The best shape of cluster for the Hubbard model with exchange on the diamond chain at n = 1

Spin-½ electrons move on an infinite one-dimensional lattice with sites A, B and C in each cell. Each cell's bonds, with the far end's cell offset in brackets, are A–B, A–C, B–A(1), C–A(1). Coordination numbers are 4 for A, and 2 for B and C.

  H = Σ_bonds [−t T_ij + J S_i·S_j] + Σ_sites (U/2) q_i²,

with T_ij = Σ_σ (c†_iσ c_jσ + h.c.), q_i = n_i − 1 and S_i the spin at i. Here t = 1, J = 2 and U = 16. There is n = 1 electron per site, and e is the ground-state energy per site.

Which of these clusters of seven sites gives the highest lower bound on e? Sites are named by position, so B1 is site B of cell 1.
  (a) B0 A1 B1 A2 B2 A3 B3
  (b) A0 B0 A1 B1 A2 B2 A3
  (c) A0 B0 A1 B1 A2 B2 C2
  (d) B0 C0 A1 B1 A2 B2 C2
  (e) A0 B0 C0 A1 B1 A2 B2
  (f) A0 B0 A1 B1 C1 A2 B2
  (g) B0 C0 A1 B1 C1 A2 B2
  (h) A0 B0 C0 A1 B1 C1 A2

Bounds are rounded outwards (lower ones down, upper ones up). Gaps come from the printed numbers.

Averaging a ground state over the lattice's symmetries keeps its energy and gives equivalent terms equal means. The equivalent sites are B ~ C. So if a cluster operator h has the same total coefficient, for each type of term, as one cell of H, then 3e = ⟨h⟩, which is at least the lowest level λ of h over all sectors of particle number and Sᶻ. Particle–hole symmetry makes a chemical potential unnecessary. A cluster's means refer to the lowest state of h, or to a mixture if there are several. A cell has four bonds, so with the sites numbered as listed, equal weights are:
cluster | bonds | shape | weight of a bond | of a site (A, B)
(a) | 12 23 34 45 56 67 | path | 2/3 | 1/3, 1/2
(b) | 12 23 34 45 56 67 | path | 2/3 | 1/4, 2/3
(c) | 12 23 34 45 56 57 | tree | 2/3 | 1/3, 1/2
(d) | 13 23 34 45 56 57 | tree | 2/3 | 1/2, 2/5
(e) | 12 13 24 34 45 56 67 | 4-ring, three dangling sites | 4/7 | 1/3, 1/2
(f) | 12 23 34 35 46 56 67 | 4-ring, three dangling sites | 4/7 | 1/3, 1/2
(g) | 13 23 34 35 46 56 67 | 4-ring, three dangling sites | 4/7 | 1/2, 2/5
(h) | 12 13 24 34 45 46 57 67 | two 4-rings | 1/2 | 1/3, 1/2

Upper bounds come from trial states. Uncorrelated sites, filled at random so as to minimize just the on-site terms, have energy 0. A Hartree–Fock state (local spins up to 0.49, a net spin of 0.17 per site) gives e ≤ −0.8174. Matrix-product states of bond dimension 16 and 40 give e ≤ −1.1349 and −1.1350, the last with Sᶻ = 1/2 per cell. A gap is the distance from a lower bound to −1.1350, relative to the energy 1.1350 gained over the uncorrelated sites.

N lists the particle numbers in one optimal mixture, with uncertified probabilities.
cluster | equal weights | optimized weights | gap | N | seconds
(a) | −1.5682 | −1.4743 | 30% | 6 (0.012), 7 (0.975), 8 (0.013) | 1
(b) | −1.5472 | −1.4741 | 30% | 6 (0.013), 7 (0.974), 8 (0.013) | 1
(c) | −1.5115 | −1.3173 | 16% | 6 (0.01), 7 (0.98), 8 (0.01) | 2
(d) | −1.3478 | −1.2856 | 13% | 7 | 1
(e) | −1.4525 | −1.3110 | 16% | 7 (0.99), others (0.01) | 2
(f) | −1.4131 | −1.2907 | 14% | 7 (0.99), others (0.01) | 2
(g) | −1.2412 | −1.1681 | 2.9% | 7 (0.995), others (0.005) | 2
(h) | −1.3425 | −1.1684 | 2.9% | 6 (0.01), 7 (0.98), 8 (0.01) | 0.9

Cluster (g) is best either way. More bonds do not settle it: (h) has 8, against 7 in (g). Reweighting helps (c) most, by 0.1942.

The weights of (a) round to
  h = −0.23(T_12 + T_67)/2 − 1.49(T_23 + T_56)/2 − 2.28(T_34 + T_45)/2 + 1.27(S_1·S_2 + S_6·S_7)/2 + 2.8(S_2·S_3 + S_5·S_6)/2 + 3.93(S_3·S_4 + S_4·S_5)/2 + 1.99(q_2² + q_6²)/2 + 6.01 q_4² − 0.29(q_1² + q_7²)/2 + 16.29(q_3² + q_5²)/2.
With 0, 1, 2, … electrons the lowest levels are about 24.00, 14.94, 6.10, −0.88, −2.83, −4.22, −4.421, −4.423, −4.421, −4.22, −2.83, −0.88, 6.10, 14.94, 24.00. The proved minimum gives e ≥ −4.4228/3 ≥ −1.4743.

For (g), h is the sum over rows of the coefficient times the average of the operators.
operators | equal share | mean at equal shares (uncertified) | optimized coefficient, rounded
T_ij, total −4:
  T_13, T_23 | 2/7 | 0.32 | −1.03
  T_34, T_35 | 2/7 | 0.28 | −2
  T_46, T_56 | 2/7 | 0.31 | −0.96
  T_67 | 1/7 | 0.36 | −0.01
q_i² on A, total 8:
  q_3² | 1/2 | 0.04 | 7.94
  q_6² | 1/2 | 0.03 | 0.06
q_i² on B and C, total 16:
  q_1², q_2² | 2/5 | 0.01 | −0.89
  q_4², q_5² | 2/5 | 0.02 | 16.92
  q_7² | 1/5 | 0.01 | −0.03
S_i·S_j, total 8:
  S_1·S_3, S_2·S_3 | 2/7 | −0.37 | 3.89
  S_3·S_4, S_3·S_5 | 2/7 | −0.33 | 3.8
  S_4·S_6, S_5·S_6 | 2/7 | −0.38 | 0.19
  S_6·S_7 | 1/7 | −0.43 | 0.12
The levels are about 24.00, 14.31, 4.84, −3.19, −3.43, −3.507, −3.505, −3.507, −3.505, −3.507, −3.43, −3.19, 4.84, 14.31, 24.00. The proved minimum gives e ≥ −3.5066/3 ≥ −1.1689. A separate certificate, not shown, has less rounded coefficients, and its own minimum over all particle numbers gives −1.1681. Equal weights let ⟨S_3·S_4⟩ exceed ⟨S_6·S_7⟩ by 0.10, and the optimum brings both to about −0.36.

The gap 0.0331 of (g) splits among the terms of H by the difference of their uncertified means:
term | coefficient per site | mean in the bound | in the best trial state | part of the gap
T_ij | −4/3 | 0.25384 | 0.24387 | 0.013
q_i² on A | 8/3 | 0.02530 | 0.02448 | −0.002
q_i² on B and C | 16/3 | 0.01314 | 0.01245 | −0.004
S_i·S_j | 8/3 | −0.36268 | −0.35309 | 0.026

Two shapes can share H, each adding its own λ. Pairing (g) with (h) gives −1.1668, and pairing it with (a), (b), (c), (d), (e) or (f) gains nothing at this precision.

Result: −1.1668 ≤ e ≤ −1.1350, a gap of 2.8%. The lower bound comes from pairing (g) with (h), by a separate certificate that is not shown. The best mean-field energy found, −0.8174, is too high by 0.3176 to 0.3494.

With U and J set to zero, the optimized bounds become (a) −1.7421, (b) −1.7421, (c) −1.5397, (d) −1.5085, (e) −1.3334, (f) −1.3334, (g) −1.3009 and (h) −1.2571, so now (h) is best.